Gap of a frustration-free condensate with 2 modes

N bosons with annihilators a, b have the Hamiltonian H/N, where H = 2B₁†B₁ + B₂†B₂ and
B₁ = a² − ab
B₂ = a² − b²
Bound the least nonzero level Δ as N → ∞.

All bounds are rounded outwards (lower ones down, upper ones up). The percentage width comes from the printed bounds.

H is a sum of positive terms hᵢⱼ, one for each pair of particles. On monomials in the creation operators it acts by differentiation, and is an integer matrix. Two particles: H = [[6,−2,−2], [−4,2,0], [−2,0,2]] on a²,ab,b². So a pair term has norm 8.

Upper bounds. A condensate φ on which every B vanishes has zero energy. Move one boson to an eigenvector of the weighted sum of ∇B∇Bᵀ/|φ|². That state is an eigenstate of H/N up to an error of order 1/√N, so each nonzero eigenvalue x is at least Δ. For example, by amplitudes a:b,
1:1 has [[3,−3], [−3,3]], x(x − 6) = 0, so Δ ≤ 6.

Lower bounds. H² sums products of pair terms that coincide (≥ 0), share one particle (T) or are disjoint (R ≥ 0). If T + tR ≥ κH for n particles and some fixed t, averaging over the n-subsets of N particles gives T + tR(n − 3)/(N − 3) ≥ κH(N − 2)/(n − 2). For large N the left side is at most H², so Δ ≥ κ/(n − 2). For n = 3, κ is the least generalized eigenvalue away from the zero mode. On the class of connected states on which H acts:
a³,a²b,ab²,b³: H = [[18,−4,−2,0], [−12,10,−4,−6], [−6,−4,6,0], [0,−2,0,6]], T = [[240,−72,−16,24], [−216,104,−16,−48], [−48,−16,32,0], [24,−16,0,24]], κ³ − 23κ² + 142κ − 256 = 0, κ = 3.389
So Δ ≥ 3.38.
For n = 4, t = 1, κ is the least generalized eigenvalue away from the zero mode. On the class of connected states on which H acts:
a⁴,a³b,a²b²,ab³,b⁴: H = [[36,−6,−2,0,0], [−24,24,−8,−6,0], [−12,−12,16,−6,−12], [0,−6,−4,12,0], [0,0,−2,0,12]], T + R = [[1176,−288,−40,48,24], [−1152,672,−192,−120,96], [−240,−288,320,−72,−240], [192,−120,−48,144,0], [24,24,−40,0,120]], 17κ⁴ − 1296κ³ + 33120κ² − 338176κ + 1188096 = 0, κ = 8.456
So Δ ≥ 4.22.

Lower bounds on Δ as n grows. Knabe's version uses only the n-particle gap ε and the pair term's norm, and the other columns are κ/(n − 2):
n | largest matrix | gap ε of H ≥ | Knabe (ε − 8)/(n − 2) | t = 0 | t = 1 | t = 100 | seconds
3 | 4 | 5.753 | none | 3.38 | 3.38 | 3.38 | 0.01
4 | 5 | 11.31 | 1.655 | 3.48 | 4.22 | 5.966 | 0.01
5 | 6 | 18.63 | 3.54 | 3.54 | 4.87 | 5.985 | 0.01
7 | 8 | 33.92 | 5.184 | 3.62 | 5.40 | 5.9931 | 0.01
10 | 11 | 52.3 | 5.53 | 3.68 | 5.64 | 5.9961 | 0.01
15 | 16 | 82.46 | 5.72 | 3.73 | 5.78 | 5.9977 | 0.01
25 | 26 | 142.5 | 5.84 | 3.77 | 5.88 | 5.9987 | 0.01

So 5.9987 ≤ Δ ≤ 6, a width of 0.022% of the upper bound. A worst state (uncertified) at n = 25, t = 100 has mean composition 50:50%, against 50:50% for the best condensate above.